First stop band for sound in a laminate of six layers

Longitudinal waves cross an infinite laminate of period 1, obeying −(p u′)′ = λ w u with λ = (2πν)². Its layers have thicknesses d = 0.05, 0.3, 0.25, 0.1, 0.05 and 0.25, moduli p = 20, 50, 1, 2, 4 and 2, and densities w = 5, 1.5, 2, 5, 1.5 and 12. Bound the frequencies ν₁ and ν₂ at the edges of the first gap.

Bounds are rounded outwards (lower ones down, upper ones up). Percentages come from the printed numbers, and those after “at least” are rounded down.

The edges are the two lowest antiperiodic eigenvalues λⱼ = 1/xⱼ, and by Hadamard's theorem the period's transfer matrix has (2 + tr T)/4 = Π(1 − λxⱼ). A layer with r = d/p, m = wd and φ² = λrm multiplies (u, pu′) by [[cos φ, r sin φ/φ], [−λm sin φ/φ, cos φ]]. The running product T is a power series with exact rational coefficients, shown here cut short and rounded:

through layer | r | m | T₁₁ | T₁₂ | T₂₁ | T₂₂
1 | 0.0025 | 0.25 | 1 − 0.0003125λ + 1.6276×10⁻⁸λ² | 0.0025 − 2.6042×10⁻⁷λ | −0.25λ + 2.6042×10⁻⁵λ² | 1 − 0.0003125λ + 1.6276×10⁻⁸λ²
2 | 0.006 | 0.45 | 1 − 0.0031625λ + 1.5732×10⁻⁶λ² | 0.0085 − 8.2104×10⁻⁶λ | −0.7λ + 0.00070667λ² | 1 − 0.0027875λ + 1.3653×10⁻⁶λ²
3 | 0.25 | 0.5 | 1 − 0.24066λ + 0.0046728λ² | 0.2585 − 0.0064447λ | −1.2λ + 0.056455λ² | 1 − 0.0695375λ + 0.00091927λ²
4 | 0.05 | 0.5 | 1 − 0.31316λ + 0.010780λ² | 0.3085 − 0.013361λ | −1.7λ + 0.19387λ² | 1 − 0.21129λ + 0.0055754λ²
5 | 0.0125 | 0.075 | 1 − 0.33488λ + 0.013353λ² | 0.321 − 0.016149λ | −1.775λ + 0.21816λ² | 1 − 0.23489λ + 0.0066802λ²
6 | 0.125 | 3 | 1 − 0.74426λ + 0.12314λ² | 0.446 − 0.11351λ | −4.775λ + 1.7431λ² | 1 − 1.3854λ + 0.16522λ²

The full, unrounded product has
(2 + tr T)/4 ≈ 1 − 0.5324125 λ + 0.07208919 λ² − 0.003775906 λ³ + 0.0001048970 λ⁴ − 1.803370×10⁻⁶ λ⁵ + …

The xⱼ are the Green's operator's eigenvalues, all positive, and Newton's identities give its traces sₙ = Σ xⱼⁿ:
s₁ = Σr Σm/4 = 0.446×4.775/4 = 0.5324125
s₂ ≈ 0.5324125 s₁ − 0.07208919 × 2 ≈ 0.1392847
s₃ ≈ 0.5324125 s₂ − 0.07208919 s₁ + 0.003775906 × 3 ≈ 0.04710345
s₄ ≈ 0.5324125 s₃ − 0.07208919 s₂ + 0.003775906 s₁ − 0.0001048970 × 4 ≈ 0.01662830
s₅ ≈ 0.5324125 s₄ − 0.07208919 s₃ + 0.003775906 s₂ − 0.0001048970 s₁ + 1.803370×10⁻⁶ × 5 ≈ 0.005936560

Since x₁ ≤ s₁, ν₁ ≥ 0.218 (Lyapunov, Krein). The ratio sₙ/sₙ₋₁ bounds x₁ from below, being a weighted mean of the xⱼ. Likewise the roots of (s₃ − xs₂)(s₅ − xs₄) = (s₄ − xs₃)² are Ritz values, and bound x₁ and x₂ from below. From these s₂ to s₅, x² − 0.448171x + 0.0321793 ≈ 0, so x₁ ≥ 0.35837 and x₂ ≥ 0.0897. Each leaves less of s₅ for the other: x₁⁵ + x₂⁵ ≤ s₅, with x₂ ≤ x₁, gives x₁ ≤ 0.35861 and x₂ ≤ 0.121. The exact traces confirm all four. Without rounding, in terms of ν = 1/(2π√x), and ending at other traces, against a true gap of about 0.23816 (uncertified, from the roots of 2 + tr T):

last trace | ν₁ | ν₂ | share of the gap proved
1 | ≥ 0.218 | ≥ 0.308 | none
2 | [0.260, 0.312] | ≥ 0.309 | none
3 | [0.2648, 0.2737] | ≥ 0.352 | 32.9%
4 | [0.2656, 0.2670] | [0.397, 0.725] | 54.6%
5 | [0.265772, 0.265858] | [0.459, 0.532] | 81.1%
6 | [0.2657891, 0.2657936] | [0.492, 0.509] | 95.0%
7 | [0.2657901, 0.2657904] | [0.5015, 0.5048] | 99.0%
8 | [0.2657901, 0.2657903] | [0.50347, 0.50412] | 99.8%
9 | [0.2657901, 0.2657902] | [0.50386, 0.50399] | 99.96%

Nine traces take 41 ms and forbid 0.2657902 < ν < 0.50386, a band 62% as wide as its central frequency. By their upper bounds, the two edges supply at least 67% and 18% of s₁, and 97% and 2.1% of s₃. The travel time is Σ√(rm) ≈ 0.0250 + 0.0520 + 0.354 + 0.158 + 0.0306 + 0.612, so Bragg's condition gives ν ≈ 0.406, inside the gap.